Thermal correlation of the spin-½ XY ferromagnet on the honeycomb lattice at T = 10

The infinite honeycomb lattice has sites A and B in each cell (x,y). The bonds are A–B, A–B(−1,0), A–B(0,−1) and their translates, where a bare letter means cell 0. Each site has Pauli matrices X, Y, Z, and H is the sum of −XᵢXⱼ − YᵢYⱼ over bonds. Bound ⟨X₁X₂⟩, where spin 1 is on A and spin 2 is on B, in any equilibrium state at temperature T = 10 that has all of H's symmetries.

Bounds are rounded outwards (lower ones down, upper ones up), unless marked "about". Gaps come from the printed numbers.

In equilibrium no local operator a can lower the free energy, which gives the energy–entropy balance ⟨a†[H,a]⟩/T ≥ ⟨a†a⟩ ln(⟨a†a⟩/⟨aa†⟩). The right side is convex, and so at least its tangent (1 + t)⟨a†a⟩ − c⟨aa†⟩ whenever c ≥ eᵗ.

Number the nearby sites 3 = B(−1,0), 4 = B(0,−1), 5 = A(1,0), 6 = A(0,1). Then [H, X₁] = 2iZ₁Y₂ + 2iZ₁Y₃ + 2iZ₁Y₄ and [H, Z₁] = 2iY₁X₂ − 2iX₁Y₂ + 2iY₁X₃ − 2iX₁Y₃ + 2iY₁X₄ − 2iX₁Y₄, and so on. Symmetry, with complex conjugation, reduces the averages needed below to m₁ = ⟨X₁X₂⟩, m₂ = ⟨Z₁Z₂⟩ and m₃ = ⟨X₂X₃⟩. Each inequality is scaled to whole numbers.

For a lower bound:
a = X₁X₂ + Y₁Y₂ − Z₁Z₂ has ⟨a†a⟩ = 3 + 4m₁ − 2m₂, ⟨aa†⟩ = 3 + 4m₁ − 2m₂ and ⟨a†[H,a]⟩ = 32m₁ + 32m₃, and with t = 0, c = 1 gives m₁ + m₃ ≥ 0.
a = X₂ + X₁ − iY₁Z₂ − iZ₁Y₂ has ⟨a†a⟩ = 4 + 4m₂, ⟨aa†⟩ = 4 + 8m₁ − 4m₂ and ⟨a†[H,a]⟩ = −8 + 32m₁ − 8m₂, and with t = −1/8, c = 23/26 gives −99 + 1336m₁ − 1019m₂ ≥ 0.
a = Z₂ − iX₁Y₂ + iY₁X₂ − Z₁ has ⟨a†a⟩ = 4 − 8m₁ − 4m₂, ⟨aa†⟩ = 4 + 8m₁ − 4m₂ and ⟨a†[H,a]⟩ = −16 + 64m₁ + 16m₂ − 32m₃, and with t = −1/4, c = 11/14 gives −51 + 654m₁ + 51m₂ − 112m₃ ≥ 0.
Added with weights 1881, 1, 17, these make −966 + 14335m₁ − 152m₂ − 23m₃ ≥ 0. As no m exceeds 1 in size, m₁ ≥ 791/14335, about 0.055.

For an upper bound:
a = X₁X₂ + Y₁Y₂ + Z₁Z₂ has ⟨a†a⟩ = 3 − 4m₁ − 2m₂, ⟨aa†⟩ = 3 − 4m₁ − 2m₂ and ⟨a†[H,a]⟩ = 32m₁ − 32m₃, and with t = 0, c = 1 gives m₁ − m₃ ≥ 0.
a = X₂ + X₁ + iY₁Z₂ + iZ₁Y₂ has ⟨a†a⟩ = 4 + 8m₁ − 4m₂, ⟨aa†⟩ = 4 + 4m₂ and ⟨a†[H,a]⟩ = 8 + 48m₁ − 8m₂ + 32m₃, and with t = 1/4, c = 9/7 gives 33 − 182m₁ + 327m₂ + 112m₃ ≥ 0.
a = Z₂ + iX₁Y₂ − iY₁X₂ − Z₁ has ⟨a†a⟩ = 4 + 8m₁ − 4m₂, ⟨aa†⟩ = 4 − 8m₁ − 4m₂ and ⟨a†[H,a]⟩ = 16 + 64m₁ − 16m₂ + 32m₃, and with t = 1/2, c = 5/3 gives 17 − 142m₁ − 17m₂ + 24m₃ ≥ 0.
Added with weights 540, 1, 18, these make 339 − 2198m₁ + 21m₂ + 4m₃ ≥ 0. As no m exceeds 1 in size, m₁ ≤ 26/157, about 0.166.

Imposing this for every a on k connected sites, at 12 equally spaced t up to ±0.55, with stationarity and positive density matrices on k + 1 sites, is a semidefinite program. Gaps are relative to a 14-site cluster's uncertified 0.098.
k | shapes of k sites | unknown averages | m₁ ≥ | m₁ ≤ | gap | time
1 | 1 | 2 | −0.002 | 1.000 | 1022% | 0.1 s
2 | 1 | 4 | 0.068 | 0.148 | 82% | 0.1 s
3 | 1 | 31 | 0.080 | 0.126 | 47% | 0.5 s

At k = 3, the range is [−0.635, 0.635] without the balance inequalities, [0.080, 0.223] with only the negative t, [0.069, 0.127] with only the positive t, and [0.080, 0.129] with four t up to ±0.45. Leaving out stationarity changes neither end by as much as 0.001. At other temperatures, with the t spaced to suit, it is [0.023, 0.027] at T = 40, [0.045, 0.056] at T = 20, [0.126, 0.313] at T = 5 and [0.169, 0.623] at T = 5/2.